Lowest energy at 3/2 flux quanta per cell in an oblique lattice with plane group p1

A spinless charge in the infinite plane has H = (−i∇ − A)² + V, with

V = −0.05 C₁ + 0.05 C₂ − 0.05 C₃
C₁ = sin x
C₂ = cos y
C₃ = cos(x − y)

The coordinates are the phases bᵢ·r of the cell's reciprocal basis, so ∇² = ∂x² + 0.5∂x∂y + 2∂y², with energies in units of ħ²b₁²/2m. Reciprocal vectors G = (h, j) have integer entries, and |G|² = h² + 0.5hj + 2j². Lengths are in units of 1/b₁. The field B = curl A is uniform, and B times the cell's area is 2π × 3/2. Bound the bottom E₀ of the spectrum.

Bounds are rounded outwards (lower ones down, upper ones up) unless marked ≈, and the factors exp(−X/2) and √(1 − exp(−X)) below are rounded up. Percentages come from the printed numbers.

The cell's area is 4π²/√1.9375, so B ≈ 0.33230146, and without V the Landau levels are (2n + 1)B. Term by term V ≥ −(0.05×1 + 0.05×1 + 0.05×1) = −0.15, and subdividing the cell proves V ≥ v = −0.13. Hence E₀ ≥ B + v ≥ 0.2023. By the diamagnetic inequality, E₀ is also at least its value with no field, which plane waves put above −0.0024. To mix the two, let K = (−i∇ − A)² ≥ B and write H = 0.9K + (0.1K + V). The bracket is at least the bottom of −0.1∇² + V, which plane waves put above −0.0228. So E₀ ≥ 0.9B − 0.0228 ≥ 0.2762, better than either.

Let P project on the lowest Landau level. It turns a wave exp(iG·r) into exp(−X/2) times a unitary, with X = |G|²/2B. These are the waves of V and V²:

wave | G² | sum of coefficients' sizes ≤ | X | exp(−X/2) ≤
C₁ | 1 | 1 | 1.5047 | 0.472
C₂ | 2 | 1 | 3.01 | 0.223
C₃ | 2.5 | 1 | 3.76 | 0.153
C₄ = cos x | 1 | 1 | 1.505 | 0.472
C₅ = sin y | 2 | 1 | 3.01 | 0.223
C₆ = sin(x − y) | 2.5 | 1 | 3.76 | 0.153
C₇ = sin(x + y) | 3.5 | 1 | 5.27 | 0.072
C₈ = cos 2x | 4 | 1 | 6.02 | 0.050
C₉ = sin(2x − y) | 5 | 1 | 7.52 | 0.024
C₁₀ = cos(x − 2y) | 8 | 1 | 12.0 | 0.003
C₁₁ = cos 2y | 8 | 1 | 12.0 | 0.003
C₁₂ = cos(2x − 2y) | 10 | 1 | 15.0 | 0.001

So ‖PVP‖ ≤ 0.05×0.472 + 0.05×0.223 + 0.05×0.153 = 0.0424. Each wave leaks out of the level with amplitude √(1 − exp(−X)), so the squared coupling to higher levels is at most (0.05×0.882 + 0.05×0.976 + 0.05×0.989)² ≤ 0.02027. It's also at most ‖PV²P‖, and
V² = 0.00375 − 0.0025 C₄ + 0.0025 C₅ − 0.0025 C₆ − 0.0025 C₇ − 0.00125 C₈ + 0.0025 C₉ − 0.0025 C₁₀ + 0.00125 C₁₁ + 0.00125 C₁₂
makes that at most 0.00375 + 0.0025×0.472 + 0.0025×0.223 + 0.0025×0.153 + 0.0025×0.072 + 0.00125×0.05 + 0.0025×0.024 + 0.0025×0.003 + 0.00125×0.003 + 0.00125×0.001 ≤ 0.00619. The two blocks of H are at least B − 0.0424 ≥ 0.28990 and 3B + v ≥ 0.86690. The 2×2 matrix with that diagonal and squared coupling 0.00619 gives E₀ ≥ 0.2793, the best so far. From above, the level's Gaussian state damps each wave by exp(−X). Centred at (1/2, 5/6)π, where C₁ ≈ 1.00, C₂ ≈ −0.87 and C₃ ≈ 0.50, it gives E₀ ≤ 0.3185.

The unitaries for (1, 0) and (0, 1) commute up to exp(±2πi × 2/3), so they reduce to 3×3 clock and shift matrices, times phases exp(iθ₁) and exp(iθ₂). Now let P keep N levels. At each θ, Ritz's method gives an upper bound. Any E < (2N + 1)B + v is a lower one if no eigenvalue falls below it on subtracting [PV²P − (PVP)²]/[(2N + 1)B + v − E] (Schur). The best state's energy is stationary in θ, so a grid of half-spacing δ misses it by at most ½Σ|V(G)|(|h| + |j|)²δ² ≈ 0.150δ², an allowance that the lower bounds include.

N | (2N + 1)B + v | E₀ ≥ | E₀ ≤ | width/(B − E₀) | allowance for θ | time
1 | 0.87 | 0.3007 | 0.3061 | 19% | 5.6×10⁻⁵ | 0.4 s
2 | 1.53 | 0.3034 | 0.3059 | 9.0% | 5.6×10⁻⁵ | 0.4 s
4 | 2.86 | 0.30432 | 0.30486 | 1.9% | 6.3×10⁻⁶ | 0.5 s
8 | 5.52 | 0.304419 | 0.304441 | 0.079% | 6.3×10⁻⁶ | 0.7 s
20 | 13.49 | 0.3044208 | 0.3044272 | 0.023% | 6.3×10⁻⁶ | 2.3 s

So 0.3044208 ≤ E₀ ≤ 0.3044272, and the lattice lowers the energy by between 0.0278742 and 0.0278807. The lowest level's upper bound alone finds 94% of the proved 0.0278742. At other fields:

flux quanta | B | E₀ | B − E₀
0 | 0 | [−0.0024, −0.0023] | [0.0023, 0.0024]
1 | 0.22153 | [0.1976, 0.1978] | [0.0237, 0.0240]
3/2 | 0.33230146 | [0.3044208, 0.3044272] | [0.0278742, 0.0278807]
4 | 0.88614 | [0.8316, 0.8318] | [0.0543, 0.0546]